Bose–Hubbard model on the checkerboard lattice at filling 1

Each site of the infinite checkerboard lattice (a square lattice with both diagonals in every second square) holds any number of bosons, n = b†b. A site has 4 square bonds and 2 diagonal bonds.
H = −Σ_square K_ij − 2 Σ_diagonal K_ij + Σ u_i, with K_ij = b_i†b_j + h.c. and u = 20n(n − 1).
Bound e, the lowest energy per site at mean density ⟨n⟩ = 1.

Bounds and percentage ranges are rounded outwards (lower ends down, upper ends up). Gaps and other percentages come from the printed numbers.

Anderson's bound writes H as a sum of overlapping cluster Hamiltonians h, each at least its lowest level. A chemical potential handles the density: replacing u by v = u − 2.4n shifts e by −2.4. Each h conserves N = Σ n, so small N can be diagonalized (levels at or near the minimum are rounded down, to certified floors). For the tail of large N, h is bounded by a sum of one-site floors, since ±K_ij ≤ n_i + n_j.
A square bond has h = −K₁₂ + (1/8)(v₁ + v₂). On |1, 1⟩, |2, 0⟩ (symmetrized) it is [−0.6, −2; −2, 4.4]. For N = 0…2 the lowest levels are 0, −1.3, −1.3016. For whole n the floor is 2.5n² − 3.8n ≥ 3n − 4.3 on each end, so h ≥ 3N − 8.6, which is at least 0.4 from N = 3 on.
A diagonal bond has 2 times the h of a square bond.
So e ≥ 2.4 + 2 × (−1.3016) − 2.6032 ≥ −2.807.

For the star of bonds around a site, let h be 0.7u − 11.6n at the centre, plus the mean of 0.13u − 0.63n − 2K over its 4 square neighbours, plus the mean of 0.17u − 2.02n − 2K over its 2 diagonal neighbours. For N = 0…10 the lowest levels are 0, −11.87, −13.294, −14.351, −14.793, −15.103, −15.28, −15.2927, −14.668, −13.813, −12.758, and none is below −11.486 from there to N = 13. For whole n the floor is 14n² − 29.6n ≥ 2n − 17.6 on the centre, 0.65n² − 1.3075n ≥ 2n − 4.0725 on each of 4 tips and 1.7n² − 3.71n ≥ 2n − 4.62 on each of 2 tips, so h ≥ 2N − 43.13, which is at least −15.13 from N = 14 on. The stars add up to H with u replaced by u − 14.25n, so e ≥ 14.25 − 15.2927 ≥ −1.043.

Trial states bound e from above. The best Gutzwiller product of one-site states that was found has probabilities P(0), P(1), … ≈ 0.041, 0.919, 0.040, <0.001, … with |⟨b⟩| = 0.47. From its unrounded amplitudes, on-site energy 1.63 and hopping −1.764 give e ≤ −0.134. Products of clusters of 2 sites, holding 1/2 of the diagonal bonds, give −0.268. Those of 3 sites, holding 2/3 of the diagonal bonds, give −0.317. Those of 4 sites, holding 1/2 of the square bonds and 1/2 of the diagonal bonds, give −0.376. A pair gas starts from n = 1 everywhere, with energy 0. Exciting a bond to (|2, 0⟩ + |0, 2⟩)/√2 costs Δ = 40, with matrix element τ = 2 and 4 on square and diagonal bonds. Let ψ be the square root of a distribution that excites disjoint bonds with weight y² each, y = 0.047 and 0.096. As ψ ≥ 0 and no off-diagonal element of H is positive, other hops can be dropped, and a bond that is excited with probability w adds at most w(Δ − 2τ/y). The monomer–dimer recursion gives w ≥ 0.002099 and 0.008820. With 2 and 1 bonds per site that adds at most −0.571, so e ≤ −0.571.

In the table, a cluster's bonds first have equal weights within a class, each with its share of its ends. Then each u, n and bond gets its own weight. The chemical potential is optimized for every entry. Sectors up to the listed N (lower for a row's smaller clusters) are certified one by one, on symmetric states, which hold the lowest level by Perron–Frobenius. A star's rim is the bonds among its tips. A 4-clique is four mutually bonded sites. Gaps from the reweighted bounds to −0.571 are relative to T = 1.09, the size of the retained hopping energy in the pair gas.
clusters | sites | N ≤ | states in the largest sector | e ≥ (equal) | e ≥ (reweighted) | gap | seconds
bonds | 2, 2 | 24 | 13 | −2.807 | −2.807 | 205% | 0.1
triangles | 3 | 6 | 16 | −1.972 | −1.937 | 125% | 0.07
4-rings + diagonal bonds | 4, 2 | 8 | 29 | −2.257 | −2.252 | 154% | 0.07
4-cliques | 4 | 8 | 29 | −1.584 | −1.584 | 93% | 0.03
stars | 7 | 13 | 1648 | −1.168 | −1.043 | 43% | 0.6
stars with their rims | 7 | 13 | 4750 | −1.300 | −1.041 | 43% | 1

Once averaged over the lattice's symmetries, a state has the same ⟨n⟩, ⟨u⟩ and ⟨K⟩ throughout each class, and reweighting exploits that. The optimum of the equally weighted stars with their rims has these uncertified averages:
part | averages | its best share of the class's u or K
α: 1 site of degree 6 | ⟨n⟩ = 1.00, ⟨u⟩ = 1.78 | 0.68
β: 4 sites of degree 3 | ⟨n⟩ = 1.00, ⟨u⟩ = 1.63 | 0.15
γ: 2 sites of degree 3 | ⟨n⟩ = 1.00, ⟨u⟩ = 1.45 | 0.17
4 square bonds α–β | ⟨K⟩ = 0.58 | 1.00
2 diagonal bonds α–γ | ⟨K⟩ = 0.72 | 0.97
2 diagonal bonds β–β | ⟨K⟩ = 0.91 | 0.03
4 square bonds β–γ | ⟨K⟩ = 0.72 | <0.01
After reweighting, ⟨u⟩ = 1.65 on sites, ⟨K⟩ = 0.61 to 0.63 on square bonds and ⟨K⟩ = 0.74 on diagonal bonds. Leaving the weights of n, of u or of the bonds unoptimized gives −1.203, −1.266 or −1.294. With all weights free, also making equivalent sites agree on every P(n) up to n = 4 adds nothing visible. At the reweighted optimum (−1.041) the 7-site cluster has N = 7. Thus −1.041 ≤ e ≤ −0.571, and the Gutzwiller bound is too high by 40% to 84% of T.

With the hopping scaled by s, using reweighted stars with their rims:
s | e ≥ | Gutzwiller e ≤ | its largest |⟨b⟩|
1/4 | −0.043 | 0.000 | 0
1/2 | −0.193 | 0.000 | 0
3/4 | −0.503 | 0.000 | 0
5/4 | −1.859 | −0.827 | 0.67
3/2 | −2.943 | −1.868 | 0.76
2 | −5.668 | −4.508 | 0.85
As e is concave in s, the true hopping energy at s = 1 is at least (−2.943 + 0.571)/0.5 = −4.744 and at most (−0.571 + 0.193)/0.5 = −0.756.